The best shape of cluster for the t–J model on the cubic lattice of columnar dimers at n = 7/8

Spin-½ electrons move on an infinite three-dimensional lattice with sites A and B in each cell, and the operators c are projected so that no site is doubly occupied. Each cell's bonds, with the far end's cell offset in brackets, are of three types:
  α (dimers): A–B, with t = 1, J = 0.4
  β (between dimers): B–A(1,0,0), with t = 0.8, J = 0.26
  γ (between dimers): A–A(0,1,0), B–B(0,1,0), A–A(0,0,1), B–B(0,0,1), with t = 0.8, J = 0.26
Each site has six bonds.

  H = Σ_bonds [−t T_ij + J(S_i·S_j − (1/4) n_i n_j)],

with T_ij = Σ_σ (c†_iσ c_jσ + h.c.), n_i = n_i↑ + n_i↓ and S_i the spin at i. There are n = 7/8 electrons per site, or 7/4 per cell, and e is the ground-state energy per site.

Which of these clusters of six sites gives the highest lower bound on e? Sites are named by position, so B100 is site B of cell (1,0,0).
  (a) B000 B001 B010 A101 B101 A201
  (b) A001 B001 B010 B011 B012 A101
  (c) B000 A001 B001 B002 B011 A101
  (d) A010 B010 B100 A110 B110 A200
  (e) A010 B010 B011 A100 B100 A110
  (f) A000 B000 B001 B010 B011 A111
  (g) A000 B000 A001 B001 B010 A100
  (h) A000 B000 A001 B001 A100 B100
  (i) A000 B000 A001 B001 A100 A101

Bounds are rounded outwards (lower ones down, upper ones up). Gaps come from the printed numbers.

Averaging a ground state over the lattice's symmetries keeps its energy and gives equivalent terms equal means. All sites are equivalent. So if a cluster operator h has the same total coefficient, for each type of term, as one cell of H − μ Σ n_i, then 2e − 1.75μ = ⟨h⟩, which is at least the lowest level λ of h over all sectors of particle number and Sᶻ. Each bound has its own best μ, and a cluster's means refer to a mixture of the lowest states of h with the right density. A cell has one α bond, one β bond and four γ bonds, so with the sites numbered as listed, equal weights are:
cluster | bonds | shape | weight of a bond (α, β, γ) | of a site
(a) | α 45, β 24 56, γ 12 13 | path | 1, 1/2, 2 | 1/3
(b) | α 12, β 26, γ 24 34 45 | tree | 1, 1, 4/3 | 1/3
(c) | α 23, β 36, γ 13 34 35 | star | 1, 1, 4/3 | 1/3
(d) | α 12 45, β 24 36, γ 35 | path | 1/2, 1/2, 4 | 1/3
(e) | α 12 45, β 26, γ 23 46 | tree | 1/2, 1, 2 | 1/3
(f) | α 12, β 56, γ 23 24 35 45 | 4-ring, two dangling sites | 1, 1, 1 | 1/3
(g) | α 12 34, β 26, γ 13 24 25 | 4-ring, two dangling sites | 1/2, 1, 4/3 | 1/3
(h) | α 12 34 56, β 25, γ 13 24 | 4-ring, two dangling sites | 1/3, 1, 2 | 1/3
(i) | α 12 34, β 25 46, γ 13 24 56 | two 4-rings | 1/2, 1/2, 4/3 | 1/3

Upper bounds come from trial states. Uncorrelated sites, filled at random, have energy about −0.1627. A Fermi sea with one fixed spin direction on each site in a doubled cell (a net spin of 0.19 per site, densities that differ by up to 0.27 on equivalent sites) gives e ≤ −0.5033. Separate rods holding 2/3 of the bonds, in matrix-product states of bond dimension 120, give e ≤ −0.5939. A gap is the distance from a lower bound to −0.5939, relative to the energy −0.1627 + 0.5939 = 0.4312 gained over the uncorrelated sites.

Each bound is at its best μ. N lists the particle numbers in one optimal mixture, with uncertified probabilities.
cluster | equal weights | optimized weights | gap | N | seconds
(a) | −1.2960 | −1.1126 | 120% | 5 (0.75), 6 (0.25) | 0.1
(b) | −1.1161 | −1.0071 | 96% | 5 (0.75), 6 (0.25) | 0.1
(c) | −1.0874 | −0.9328 | 79% | 5 (0.75), 6 (0.25) | 0.1
(d) | −1.5459 | −1.1182 | 122% | 5 (0.75), 6 (0.25) | 0.2
(e) | −1.1983 | −1.0784 | 112% | 5 (0.75), 6 (0.25) | 0.2
(f) | −1.0264 | −0.9958 | 93% | 5 (0.75), 6 (0.25) | 0.1
(g) | −1.0487 | −0.9507 | 83% | 5 (0.75), 6 (0.25) | 0.2
(h) | −1.1665 | −1.0444 | 104% | 5 (0.75), 6 (0.25) | 0.2
(i) | −1.0026 | −0.9917 | 92% | 5 (0.75), 6 (0.25) | 0.1

Cluster (c) is best after optimization, while with equal weights (i) is best. More bonds do not settle it: (i) has 7, against 5 in (c). Reweighting helps (d) most, by 0.4277.

The weights of (d), at μ = 3.74, round to
  h = −0.01 T_12 − 0.99 T_45 − 0.8 T_36 − 3.2 T_35 + 0.4 S_4·S_5 + 0.03 S_2·S_4 + 0.23 S_3·S_6 + 1.04 S_3·S_5 + 0.62 n_1 n_2 − 0.72 n_4 n_5 + 0.585 n_2 n_4 − 0.65 n_3 n_6 − 0.26 n_3 n_5 − 0.62 n_1 − 1.2 n_2 − 2.43 n_3 − 0.74 n_4 − 2.44 n_5 − 0.05 n_6.
With 0, 1, 2, … electrons the lowest levels are about 0.00, −5.79, −7.39, −8.26, −8.779, −8.790, −8.779. The proved minimum gives e ≥ [−8.7901 + 3.74 × 1.75]/2 ≥ −1.1226. A separate certificate, not shown, has less rounded coefficients, and its own minimum over all particle numbers gives −1.1182.

The weights of (g), at μ = 3.21, round to
  h = −0.68 T_12 − 0.32 T_34 − 0.8 T_26 − 1.31 T_13 − 1.06 T_24 − 0.83 T_25 + 0.23 S_1·S_2 + 0.17 S_3·S_4 + 0.26 S_2·S_6 + 0.13 S_1·S_3 + 0.48 S_2·S_4 + 0.43 S_2·S_5 − 0.44 n_1 n_2 + 0.34 n_3 n_4 − 0.065 n_2 n_6 − 0.07 n_1 n_3 − 0.3 n_2 n_4 + 0.11 n_2 n_5 − 0.99 n_1 − 1.86 n_2 − 1.55 n_3 − 0.98 n_4 − 0.57 n_5 − 0.47 n_6.
The levels are about 0.00, −3.31, −5.92, −6.95, −7.44, −7.519, −7.518. The proved minimum gives e ≥ [−7.5193 + 3.21 × 1.75]/2 = −0.9509. A separate certificate with less rounded coefficients gives −0.9507.

For (c), at μ = 3.37, h is the sum over rows of the coefficient times the average of the operators.
operators | equal share | mean at equal shares (uncertified) | optimized coefficient, rounded
n_i, total −6.74:
  n_1, n_4, n_5 | 1/2 | 0.90 | −1.86
  n_2 | 1/6 | 0.92 | −0.6
  n_3 | 1/6 | 0.67 | −3.93
  n_6 | 1/6 | 0.96 | −0.35
The terms that leave no choice add −T_23 − 0.8 T_36 − 3.2(T_13 + T_34 + T_35)/3 + 0.4 S_2·S_3 − 0.1 n_2 n_3 + 0.26 S_3·S_6 − 0.065 n_3 n_6 + 1.04(S_1·S_3 + S_3·S_4 + S_3·S_5)/3 − 0.26(n_1 n_3 + n_3 n_4 + n_3 n_5)/3.
The levels are about 0.00, −5.06, −6.40, −6.89, −7.42, −7.763, −7.764. The proved minimum gives e ≥ [−7.7636 + 3.37 × 1.75]/2 ≥ −0.9331. A separate certificate with less rounded coefficients gives −0.9328. Equal weights let ⟨n_6⟩ exceed ⟨n_3⟩ by 0.29, and the optimum brings both to about 0.88.

The gap 0.3389 of (c) splits among the terms of H by the difference of their uncertified means:
term | coefficient per site | mean in the bound | in the best trial state | part of the gap
T_ij on α bonds | −0.5 | 0.2497 | 0.1818 | 0.0340
T_ij on β bonds | −0.4 | 0.2435 | 0.0000 | 0.0974
T_ij on γ bonds | −1.6 | 0.2477 | 0.1291 | 0.1898
S_i·S_j on α bonds | 0.2 | −0.2455 | −0.4339 | −0.0377
S_i·S_j on β bonds | 0.13 | −0.1195 | 0.0000 | 0.0155
S_i·S_j on γ bonds | 0.52 | −0.1736 | −0.0921 | 0.0424
Three smaller terms, not listed, make up −0.0025.

Two shapes can share H, each adding its own λ. Pairing (c) with (i) gives −0.9133, with (g) −0.9246, with (h) −0.9275 and with (f) −0.9279, and pairing it with (a), (b), (d) or (e) gains nothing at this precision.

Result: −0.9133 ≤ e ≤ −0.5939, a gap of 74%. The lower bound comes from pairing (c) with (i), by a separate certificate that is not shown. The best mean-field energy found, −0.5033, is too high by 0.0906 to 0.4100.

With J tripled, the optimized bounds become (a) −2.1004, (b) −1.8381, (c) −1.5941, (d) −2.1169, (e) −2.0373, (f) −1.8385, (g) −1.7189, (h) −1.9939 and (i) −1.9329, so the lead is unchanged.